# Anderson's bound from overlapping clusters, with boundary terms: 5 electrons in 4 orbitals of the radical cation of glycolic acid

C₂H₄O₃⁺, the radical cation of glycolic acid (SMILES OCC(=O)O, with its heavy atoms numbered from the left). Bond lengths in Å: C2–C3 1.71; C3–O4 1.17. We keep 5 electrons in 4 atom-centred combinations of ROHF/6-31G orbitals of the doublet, and freeze the other 34. They are 1 = p(O1), 2 = sp(C2), 3 = sp(C3), 4 = p(O4). Only the Coulomb integrals (pp|qq) are kept, and the mean field of the others is included in h. Off-diagonal elements of h that are smaller than 30 millihartree are dropped.

H = Σ h_pq E_pq + ½ Σ (pq|rs) (E_pq E_rs − δ_qr E_ps), where E_pq = a†_p↑ a_q↑ + a†_p↓ a_q↓. It is defined by these rounded integrals, in units of 10 millihartree, with h_pq = h_qp and (pq|rs) = (qp|rs) = (rs|pq). Any others are zero.
h11 = −221, h22 = −200, h33 = −220, h44 = −208, h12 = 13, h23 = −31, h34 = 18
(11|11) = 79, (11|22) = 35, (11|33) = 24, (11|44) = 19, (22|22) = 72, (22|33) = 43, (22|44) = 24, (33|33) = 80, (33|44) = 37, (44|44) = 79

Proved bounds are rounded outwards, and the gaps between them come from the printed numbers. Means, estimates and other approximate numbers below are rounded one at a time, so a list of them can miss its exact total in the last digit, and one that shows as zero may just be small. The bounds and gains that are used to compare choices come from unrounded coefficients, so a proof with rounded ones can differ from them. Choices that are combined are tuned again together, so their gains do not simply add.

The aim is to bound the lowest energy E of 5 electrons from below. If H is a sum of terms H_c on small clusters, and each has the lowest level e_c, then every H_c − e_c is a sum of squares, and E ≥ Σ e_c. Let z1 = E_11 − 1 be the excess of electrons in orbital 1, S1 its spin, T12 = E_12 + E_21 a hop and P12 = (E_12² + E_21²)/2 a pair hop, and so on.

## A trial state

For an upper bound use a Gutzwiller state ψ. Start from the determinant with these molecular orbitals, given as unnormalized combinations of orbitals 1 to 4:
two electrons in each of (0, 3, 5, −5) and (5, −1, 0, −1)
one up electron in (2, 3, 3, 5)
Expand it in occupations of the original orbitals, and multiply each term by g_p for every doubly occupied p, with g = (0.6, 0.8, 0.8, 0.5).
Summing exactly over its determinants gives ⟨z⟩ ≈ (0.87, −0.25, 0.18, 0.20) and E ≤ −793.40.

## Making H short-ranged

Choose a few clusters so that every hop and exchange integral lies in one, preferring those whose couplings are strong and share an orbital: A = {1, 2, 3} and B = {2, 3, 4}. We allow at most four clusters of three orbitals, and stop sooner if an extra one would add little in that respect.
In terms of the z, H has the constant −667, the linear terms −103.5 z1 − 62 z2 − 76 z3 − 88.5 z4, and the repulsion ½ Σ J_pq z_p z_q, with J_pq = (pp|qq). The repulsion reaches beyond the clusters, so split it into a part that fits inside them and a long-ranged part W(z) that is a sum of squares when the charges add up to zero. The more is kept inside, the less is lost with W. Tuned numerically for clusters that share each term equally, and rounded, the part inside is
39.9 z1² + 9 z2² + 22.7 z3² + 20 z4² + 8.5 z1 z2 + 7.2 z1 z3 − 1.2 z2 z3 − 22.4 z2 z4 + 0.3 z3 z4
Exact elimination shows that the rest, W, is nonnegative for charges that add up to zero. So W(z − m) ≥ 0 for m = (0.9, −0.3, 0.2, 0.2), which is near ⟨z⟩ and has the same sum as z. Dropping that square leaves W(z) − W(z − m), which has at most a constant and terms that are linear in z. Since Σ z = 1, we can also take a tuned chemical potential μ = −54.3 from every linear term and put it in the constant, which matters because the number of electrons in a cluster is not fixed. Then
H ≥ −720.199 − 50.71 z1 + 18.07 z2 − 5.58 z3 − 15.88 z4 + 39.9 z1² + 9 z2² + 22.7 z3² + 20 z4² + 8.5 z1 z2 + 7.2 z1 z3 − 1.2 z2 z3 − 22.4 z2 z4 + 0.3 z3 z4 + 13 T12 − 31 T23 + 18 T34

## Equal shares

Divide each term about equally among the clusters that contain it:
HA = −50.71 z1 + 9 z2 − 2.8 z3 + 39.9 z1² + 4.5 z2² + 11.3 z3² + 8.5 z1 z2 + 13 T12 + 7.2 z1 z3 − 0.6 z2 z3 − 15.5 T23
HB = 9.07 z2 − 2.78 z3 − 15.88 z4 + 4.5 z2² + 11.4 z3² + 20 z4² − 0.6 z2 z3 − 15.5 T23 − 22.4 z2 z4 + 0.3 z3 z4 + 18 T34

| cluster | lowest level, rounded down, with its three best numbers of electrons |
| --- | --- |
| A | −28.9 with 2 (singlet); −42.26 with 3 (doublet); −42.28 with 4 (singlet) |
| B | −35.62 with 2 (singlet); −35.6 with 3 (doublet); −35.57 with 4 (singlet) |

So E ≥ −720.199 − 42.28 − 35.62 = −798.099.

## Where the clusters disagree

The bound can be low because we dropped a square, or because the separate ground states of the clusters fail to fit together into one state of all the electrons. To fit, they must at least agree about the orbitals that they share. We compare seven types of operator on those orbitals: charges, squared charges, products of charges, hops, spin couplings, pair hops and hops times charges, by which we mean (z_p + z_q) T_pq. Here are the means in those ground states, for up to three operators of each type, on which they differ most.

| operator | in each cluster | in ψ |
| --- | --- | --- |
| z2 | −0.22 in A, −0.84 in B | −0.25 |
| z3 | 0.37 in A, 0.03 in B | 0.18 |
| z2² | 0.46 in A, 0.85 in B | 0.45 |
| z3² | 0.49 in A, 0.38 in B | 0.44 |
| z2 z3 | −0.40 in A, −0.13 in B | −0.32 |
| T23 | 1.71 in A, 0.80 in B | 1.59 |
| S2·S3 | −0.34 in A, −0.04 in B | −0.30 |
| P23 | 0.28 in A, 0.04 in B | 0.25 |
| (z2 + z3) T23 | 0.14 in A, −0.48 in B | −0.07 |

Adding x times an operator to one cluster and taking it from another leaves the sum unchanged. To first order it raises the bound by x times the difference of the means, so it should be added where its mean is larger. But that holds only until another level of a cluster becomes its lowest, which can be almost at once, as tuning μ tends to leave two levels nearly tied. So the means are only a guide. Even operators that aren't in H can be moved.

Here is the bound when some types of operator may be moved in the best way, with μ and the split of the repulsion tuned again each time (computed, not proved). With exactly equal shares it is about −798.00, and all the types together would give about −795.39. To find which of them matter, add them one at a time, best first. Stop at four, or once all the rest would gain less than 1 millihartree or 8% of the remaining gap to the upper bound. Besides rounding, two things can make a proof fall short of these bounds: its tuning favours small coefficients, and leaves W a safety margin.

Alone: charges, −796.28; squared charges, −797.60; products of charges, −797.61; hops, −797.60; spin couplings, −797.81; pair hops, −797.89; hops times charges, −797.44. Take the charges.

Adding next: squared charges, −796.00; products of charges, −796.25; hops, −795.97; spin couplings, −796.05; pair hops, −796.20; hops times charges, −796.03. Take the hops.

Adding next: squared charges, −795.62; products of charges, −795.82; spin couplings, −795.81; pair hops, −795.91; hops times charges, −795.64. Take the squared charges.

Adding next: products of charges, −795.54; spin couplings, −795.55; pair hops, −795.61; hops times charges, −795.42. Take the hops times charges.

## A second bound

Tuned again for that choice, and rounded, the part inside is
22.3 z1² + 9 z2² + 14.1 z3² + 37.7 z4² − 9.1 z1 z2 − 19 z1 z3 − 9.8 z2 z3 − 4.7 z2 z4 + 9.4 z3 z4
Exact elimination shows that the new W is also nonnegative for charges that add up to zero. With the same m, and μ = −39.7,
H ≥ −719.637 − 33.67 z1 + 17.49 z2 + 2.44 z3 − 34.07 z4 + 22.3 z1² + 9 z2² + 14.1 z3² + 37.7 z4² − 9.1 z1 z2 − 19 z1 z3 − 9.8 z2 z3 − 4.7 z2 z4 + 9.4 z3 z4 + 13 T12 − 31 T23 + 18 T34

Letting the charges, hops, squared charges and hops times charges move, and rounding, gives
HA = −33.67 z1 + 0.8 z2 + 5.3 z3 + 22.3 z1² + 5.4 z2² + z3² − 9.1 z1 z2 + 13 T12 − 19 z1 z3 − 4.9 z2 z3 − 9.9 T23 + 13(z2 + z3) T23
HB = 16.69 z2 − 2.86 z3 − 34.07 z4 + 3.6 z2² + 13.1 z3² + 37.7 z4² − 4.9 z2 z3 − 21.1 T23 − 13(z2 + z3) T23 − 4.7 z2 z4 + 9.4 z3 z4 + 18 T34

| cluster | lowest level, rounded down, with its three best numbers of electrons |
| --- | --- |
| A | −31.91 with 2 (singlet); −31.89 with 3 (doublet); −31.88 with 4 (singlet) |
| B | −39.67 with 2 (singlet); −43.97 with 3 (doublet); −43.97 with 4 (singlet) |

So E ≥ −719.637 − 31.91 − 43.97 = −795.517.

The lower bound is at most 2.12 below the upper bound. Evaluating each nonnegative part in ψ shows where that slack lies.

| part | slack |
| --- | --- |
| the dropped square W(z − m) | 0.05 |
| cluster A, above its lowest level | 0.98 |
| cluster B, above its lowest level | 1.08 |
| rounding of the total and of the rows above | 0.01 |

## Result

So, rounding outwards, −795.52 ≤ E ≤ −793.40 is proved for this Hamiltonian. The window is 2.12 wide (about 21 millihartree). Diagonalizing in floating point gives E ≈ −793.66, which isn't part of the proof.

# The same method for the π electrons of 1,2,4-triazole with its N4–H8 bond stretched to 2.50 Å

1,2,4-triazole (C₂H₃N₃, SMILES c1nc[nH]n1, with its heavy atoms numbered from the left), with its N4–H8 bond stretched from 1.01 to 2.50 Å. Bond lengths in Å: C1–N2, C3–N4 1.35; N2–C3, C1–N5 1.31. We keep 6 electrons in 5 atom-centred combinations of RHF/6-31G* orbitals, and freeze the other 30. They are 1 = p(C1), 2 = p(N2), 3 = p(C3), 4 = p(N4), 5 = p(N5). Only the Coulomb integrals (pp|qq) are kept, and the mean field of the others is included in h. Off-diagonal elements of h that are smaller than 30 millihartree are dropped.

H = Σ h_pq E_pq + ½ Σ (pq|rs) (E_pq E_rs − δ_qr E_ps), where E_pq = a†_p↑ a_q↑ + a†_p↓ a_q↓. It is defined by these rounded integrals, in units of 10 millihartree, with h_pq = h_qp and (pq|rs) = (qp|rs) = (rs|pq). Any others are zero.
h11 = −183, h22 = −194, h33 = −186, h44 = −216, h55 = −203, h12 = −14, h15 = −15, h23 = −15, h34 = −14, h45 = −13
(11|11) = 62, (11|22) = 34, (11|33) = 23, (11|44) = 24, (11|55) = 35, (22|22) = 73, (22|33) = 35, (22|44) = 23, (22|55) = 23, (33|33) = 62, (33|44) = 34, (33|55) = 23, (44|44) = 72, (44|55) = 35, (55|55) = 73

The aim is to bound the lowest energy E of 6 electrons from below.

## A trial state

For an upper bound use a Gutzwiller state ψ. Start from the determinant with these molecular orbitals, given as unnormalized combinations of orbitals 1 to 5:
two electrons in each of (−10, −5, 21, 50, 10), (20, 50, 30, −3, −4) and (18, 0, −8, 2, 25)
Expand it in occupations of the original orbitals, and multiply each term by g_p for every doubly occupied p, with g = (0.7, 0.65, 0.7, 0.7, 0.6).
Summing exactly over its determinants gives ⟨z⟩ ≈ (0.03, 0.24, −0.01, 0.55, 0.19) and E ≤ −780.17.

## Making H short-ranged

Choose a few clusters so that every hop and exchange integral lies in one, preferring those whose couplings are strong and share an orbital: A = {1, 2, 3}, B = {1, 2, 5}, C = {1, 4, 5} and D = {2, 3, 4}. We allow at most four clusters of three orbitals, and stop sooner if an extra one would add little in that respect.
In terms of the z, H has the constant −693, the linear terms −36 z1 − 42.5 z2 − 40 z3 − 64 z4 − 50.5 z5, and the repulsion ½ Σ J_pq z_p z_q, with J_pq = (pp|qq). The repulsion reaches beyond the clusters, so split it into a part that fits inside them and a long-ranged part W(z) that is a sum of squares when the charges add up to zero. Tuned numerically for clusters that share each term equally, and rounded, the part inside is
24 z1² + 30.5 z2² + 16 z3² + 1.9 z4² + 28.4 z5² + 21.1 z1 z2 + z1 z3 − 17 z1 z4 + 20 z1 z5 + 14.1 z2 z3 − 16.9 z2 z4 + 9.1 z2 z5 − 15 z3 z4 − 6.9 z4 z5
Exact elimination shows that the rest, W, is nonnegative for charges that add up to zero. So W(z − m) ≥ 0 for m = (0, 0.2, 0, 0.6, 0.2), which is near ⟨z⟩ and has the same sum as z. Dropping that square leaves W(z) − W(z − m), which has at most a constant and terms that are linear in z. Since Σ z = 1, we can also take a tuned chemical potential μ = 5.7 from every linear term and put it in the constant, which matters because the number of electrons in a cluster is not fixed. Then
H ≥ −710.512 − 11.52 z1 − 19.08 z2 − 7.52 z3 − 12.42 z4 − 25.04 z5 + 24 z1² + 30.5 z2² + 16 z3² + 1.9 z4² + 28.4 z5² + 21.1 z1 z2 + z1 z3 − 17 z1 z4 + 20 z1 z5 + 14.1 z2 z3 − 16.9 z2 z4 + 9.1 z2 z5 − 15 z3 z4 − 6.9 z4 z5 − 14 T12 − 15 T15 − 15 T23 − 14 T34 − 13 T45

## Equal shares

Divide each term about equally among the clusters that contain it:
HA = −3.8 z1 − 6.4 z2 − 3.8 z3 + 8 z1² + 10.2 z2² + 8 z3² + 10.6 z1 z2 − 7 T12 + z1 z3 + 7 z2 z3 − 7.5 T23
HB = −3.8 z1 − 6.4 z2 − 12.5 z5 + 8 z1² + 10.2 z2² + 14.2 z5² + 10.5 z1 z2 − 7 T12 + 10 z1 z5 − 7.5 T15 + 9.1 z2 z5
HC = −3.92 z1 − 6.2 z4 − 12.54 z5 + 8 z1² + 0.9 z4² + 14.2 z5² − 17 z1 z4 + 10 z1 z5 − 7.5 T15 − 6.9 z4 z5 − 13 T45
HD = −6.28 z2 − 3.72 z3 − 6.22 z4 + 10.1 z2² + 8 z3² + z4² + 7.1 z2 z3 − 7.5 T23 − 16.9 z2 z4 − 15 z3 z4 − 14 T34

| cluster | lowest level, rounded down, with its three best numbers of electrons |
| --- | --- |
| A | −7.11 with 2 (singlet); −15.19 with 3 (doublet); −14.18 with 4 (singlet) |
| B | 0.3 with 2 (singlet); −15.58 with 3 (doublet); −15.56 with 4 (singlet) |
| C | −20.81 with 3 (doublet); −25.92 with 4 (singlet); −25.94 with 5 (doublet) |
| D | −27.75 with 4 (singlet); −27.67 with 5 (doublet); −21.92 with 6 (singlet) |

So E ≥ −710.512 − 15.19 − 15.58 − 25.94 − 27.75 = −794.972.

## Where the clusters disagree

The bound can be low because we dropped a square, or because the separate ground states of the clusters fail to fit together into one state of all the electrons. Here are the means in those ground states, for up to three operators of each type, on which they differ most.

| operator | in each cluster | in ψ |
| --- | --- | --- |
| z1 | −0.05 in A, −0.17 in B, 0.82 in C | 0.03 |
| z2 | 0.09 in A, −0.01 in B, 0.53 in D | 0.24 |
| z4 | 0.93 in C, 0.60 in D | 0.55 |
| z1² | 0.27 in A, 0.42 in B, 0.82 in C | 0.36 |
| z2² | 0.41 in A, 0.26 in B, 0.58 in D | 0.41 |
| z4² | 0.93 in C, 0.63 in D | 0.61 |
| z1 z2 | −0.23 in A, −0.20 in B | −0.10 |
| T12 | 1.40 in A, 1.32 in B | 1.04 |
| S1·S2 | −0.28 in A, −0.25 in B | −0.16 |
| (z1 + z2) T12 | 0.01 in A, −0.14 in B | 0.19 |
| z1 z5 | −0.23 in B, 0.07 in C | −0.19 |
| T15 | 1.33 in B, 0.73 in C | 1.47 |
| S1·S5 | −0.27 in B, 0.00 in C | −0.33 |
| P15 | 0.17 in B, 0.00 in C | 0.18 |
| (z1 + z5) T15 | 0.05 in B, 0.73 in C | 0.19 |
| z2 z3 | −0.18 in A, −0.30 in D | −0.18 |
| T23 | 1.28 in A, 1.42 in D | 1.40 |
| S2·S3 | −0.27 in A, −0.22 in D | −0.28 |
| (z2 + z3) T23 | 0.03 in A, 0.35 in D | 0.19 |

Here is the bound when some types of operator may be moved in the best way, with μ and the split of the repulsion tuned again each time (computed, not proved). With exactly equal shares it is about −794.76, and all the types together would give about −786.86.

Alone: charges, −789.33; squared charges, −791.87; products of charges, −794.45; hops, −794.61; spin couplings, −794.67; pair hops, −794.74; hops times charges, −792.85. Take the charges.

Adding next: squared charges, −787.53; products of charges, −789.23; hops, −789.29; spin couplings, −789.26; pair hops, −789.31; hops times charges, −789.05. Take the squared charges.

Adding next: products of charges, −787.41; hops, −787.45; spin couplings, −787.48; pair hops, −787.34; hops times charges, −787.21. Take the hops times charges.

## A second bound

Tuned again for that choice, and rounded, the part inside is
17 z1² + 19.2 z2² + 18.5 z3² + 13.3 z4² + 25.9 z5² + 2.8 z1 z2 − 3.4 z1 z3 − 12.6 z1 z4 + 10.5 z1 z5 + 5.3 z2 z3 − 16.9 z2 z4 − 4.8 z2 z5 − 1.1 z3 z4 + 1.8 z4 z5
Exact elimination shows that the new W is also nonnegative for charges that add up to zero. With the same m, and μ = −1,
H ≥ −713.172 − 1.9 z1 − 5.08 z2 − 7.4 z3 − 21.14 z4 − 19.78 z5 + 17 z1² + 19.2 z2² + 18.5 z3² + 13.3 z4² + 25.9 z5² + 2.8 z1 z2 − 3.4 z1 z3 − 12.6 z1 z4 + 10.5 z1 z5 + 5.3 z2 z3 − 16.9 z2 z4 − 4.8 z2 z5 − 1.1 z3 z4 + 1.8 z4 z5 − 14 T12 − 15 T15 − 15 T23 − 14 T34 − 13 T45

Letting the charges, squared charges and hops times charges move, and rounding, gives
HA = −0.9 z1 − 6.6 z2 + 2.5 z3 + 1.9 z1² + 11.3 z2² + 2.7 z3² + 1.4 z1 z2 − 7 T12 − 3.4 z1 z3 + 2.6 z2 z3 − 7.5 T23 − 4.2(z2 + z3) T23
HB = −0.4 z1 + 3.3 z5 + 13.2 z1² + 1.8 z2² + 3.9 z5² + 1.4 z1 z2 − 7 T12 + 5.3 z1 z5 − 7.5 T15 − 6(z1 + z5) T15 − 4.8 z2 z5
HC = −0.6 z1 − 12.2 z4 − 23.08 z5 + 1.9 z1² + 7.9 z4² + 22 z5² − 12.6 z1 z4 + 5.2 z1 z5 − 7.5 T15 + 6(z1 + z5) T15 + 1.8 z4 z5 − 13 T45
HD = 1.52 z2 − 9.9 z3 − 8.94 z4 + 6.1 z2² + 15.8 z3² + 5.4 z4² + 2.7 z2 z3 − 7.5 T23 + 4.2(z2 + z3) T23 − 16.9 z2 z4 − 1.1 z3 z4 − 14 T34

| cluster | lowest level, rounded down, with its three best numbers of electrons |
| --- | --- |
| A | −15.73 with 2 (singlet); −15.79 with 3 (doublet); −15.81 with 4 (singlet) |
| B | −14.46 with 2 (singlet); −14.43 with 3 (doublet); −14.47 with 4 (singlet) |
| C | −21.98 with 2 (singlet); −21.94 with 3 (doublet); −21.91 with 5 (doublet) |
| D | −22.08 with 2 (singlet); −22.05 with 3 (doublet); −21.99 with 4 (singlet) |

So E ≥ −713.172 − 15.81 − 14.47 − 21.98 − 22.08 = −787.512.

The lower bound is at most 7.35 below the upper bound.

| part | slack |
| --- | --- |
| the dropped square W(z − m) | 0.09 |
| cluster A, above its lowest level | 1.39 |
| cluster B, above its lowest level | 1.36 |
| cluster C, above its lowest level | 2.53 |
| cluster D, above its lowest level | 1.97 |
| rounding of the total and of the rows above | 0.01 |

## Result

So, rounding outwards, −787.52 ≤ E ≤ −780.17 is proved for this Hamiltonian. The window is 7.35 wide (about 74 millihartree). Diagonalizing in floating point gives E ≈ −781.25, which isn't part of the proof.